Bounds from concavity in the Hubbard model on the stub chain at n = 1

Spin-½ electrons move on an infinite one-dimensional lattice with sites A, B and C in each cell. Each cell's bonds, with the far end's cell offset in brackets, are of two types:
  α (backbone): A–B, B–A(1), with t = 1
  β (stubs): A–C, with t = 0.5
Coordination numbers are 3 for A, 2 for B, and 1 for C.

  H = −Σ_bonds t T_ij + Σ_sites (U/2) q_i²,

with T_ij = Σ_σ (c†_iσ c_jσ + h.c.) and q_i = n_i − 1. Here U = 1. There is n = 1 electron per site, and e is the ground-state energy per site. What do energy bounds at other values of U prove about w = ⟨∂H/∂U⟩ per site, in any ground state at U = 1?

Bounds on e and w are rounded outwards (lower ones down, upper ones up), and a tiny safety margin can shift even round values. Gaps come from the printed numbers.

Here w = (1/6)⟨q_i² on A⟩ + (1/6)⟨q_i² on B⟩ + (1/6)⟨q_i² on C⟩, averaged over equivalent terms. The ground state at U = 1 is a trial state at any other U, so e(U) ≤ e(1) + (U − 1)w. A lower bound at a larger U therefore limits w from below, and one at a smaller U from above.

Lower bounds come from Anderson's argument. In a symmetry-averaged state equivalent terms have equal means, so one cell of H has the same mean as any cluster operator h with the same total coefficient for each type of term. That mean is at least the lowest level of h over all particle numbers. The coefficients are optimized on the sites B0 A1 B1 C1, and then on B0 A1 B1 A2 B2 C2 A3 B3, there with T_ij and S_i·S_j allowed on further pairs (S_i the spin at i), in 7 s a point. Sites are named by position, so B1 is site B of cell 1. Upper bounds are from matrix-product states of bond dimension up to 56. The gap between the two is given relative to the energy that the upper bound gains over uncorrelated sites, filled at random so as to minimize just the on-site terms. These have energy 0.

At U = 1, with sites numbered from 1 as listed, the coefficients on four sites round to
  h = −2(T_12 + T_23)/2 − 0.5 T_24 + 0.5 q_2² + 0.5(q_1² + q_3²)/2 + 0.5 q_4².
With 0, 1, 2, … electrons the lowest levels are about 1.50, −0.40, −2.01, −2.42, −2.557, −2.42, −2.01, −0.40, 1.50. The proved minimum gives e ≥ −2.5566/3 = −0.8522.

At U = 2, the coefficients on four sites round to
  h = −2(T_12 + T_23)/2 − 0.5 T_24 + q_2² + (q_1² + q_3²)/2 + q_4².
The levels are about 3.00, 0.70, −1.08, −1.90, −2.177, −1.90, −1.08, 0.70, 3.00. The proved minimum gives e ≥ −2.1770/3 ≥ −0.7257.

The table's other lower bounds, including all those on 8 sites, come from separate certificates that are not shown. Unless stated otherwise, what follows uses the better lower bound in each row.
U | lower bound, 4 sites | lower bound, 8 sites | upper bound | gap
0 | −1.0001 | −0.9717 | – | –
0.25 | −0.9611 | −0.9155 | – | –
0.5 | −0.9235 | −0.8652 | −0.8411 | 2.9%
0.75 | −0.8872 | −0.8193 | – | –
1 | −0.8522 | −0.7769 | −0.7561 | 2.8%
1.5 | −0.7863 | −0.7006 | – | –
2 | −0.7257 | −0.6326 | −0.6113 | 3.5%
3 | −0.6199 | −0.5181 | – | –
4 | −0.5331 | −0.4294 | – | –

The chords from U = 1 are:
  to 0: w ≤ (−0.7561 + 0.9717) ≤ 0.216
  to 0.25: w ≤ (−0.7561 + 0.9155)/0.75 ≤ 0.213
  to 0.5: w ≤ (−0.7561 + 0.8652)/0.5 ≤ 0.219
  to 0.75: w ≤ (−0.7561 + 0.8193)/0.25 ≤ 0.253
  to 1.5: w ≥ (−0.7006 + 0.7561)/0.5 ≥ 0.111
  to 2: w ≥ (−0.6326 + 0.7561) ≥ 0.123
  to 3: w ≥ (−0.5181 + 0.7561)/2 ≥ 0.119
  to 4: w ≥ (−0.4294 + 0.7561)/3 ≥ 0.108
So 0.123 ≤ w ≤ 0.213, from U = 2 and 0.25. The trial state has 0.161 (uncertified). With four sites the range is 0.074 to 0.244. The short chord to 1.5 is not the best, and over so small a step the gap 0.0208 amounts to 0.042 in w.

At U = 0.5 the best chords go to 1.5 and 0: w ≥ (−0.7006 + 0.8411) ≥ 0.140 and w ≤ (−0.8411 + 0.9717)/0.5 ≤ 0.262, against 0.179 in the trial state.
At U = 2 the best chords go to 3 and 1: w ≥ (−0.5181 + 0.6113) ≥ 0.093 and w ≤ (−0.6113 + 0.7769) ≤ 0.166, against 0.128 in the trial state.
These two ranges overlap, so they do not prove that w changes at all. Concavity also fills in the table: e(1.25) is at least the average of −0.7769 and −0.7006, so at least −0.7388, and at most −0.7561 + 0.25 × (0.213) ≤ −0.7028.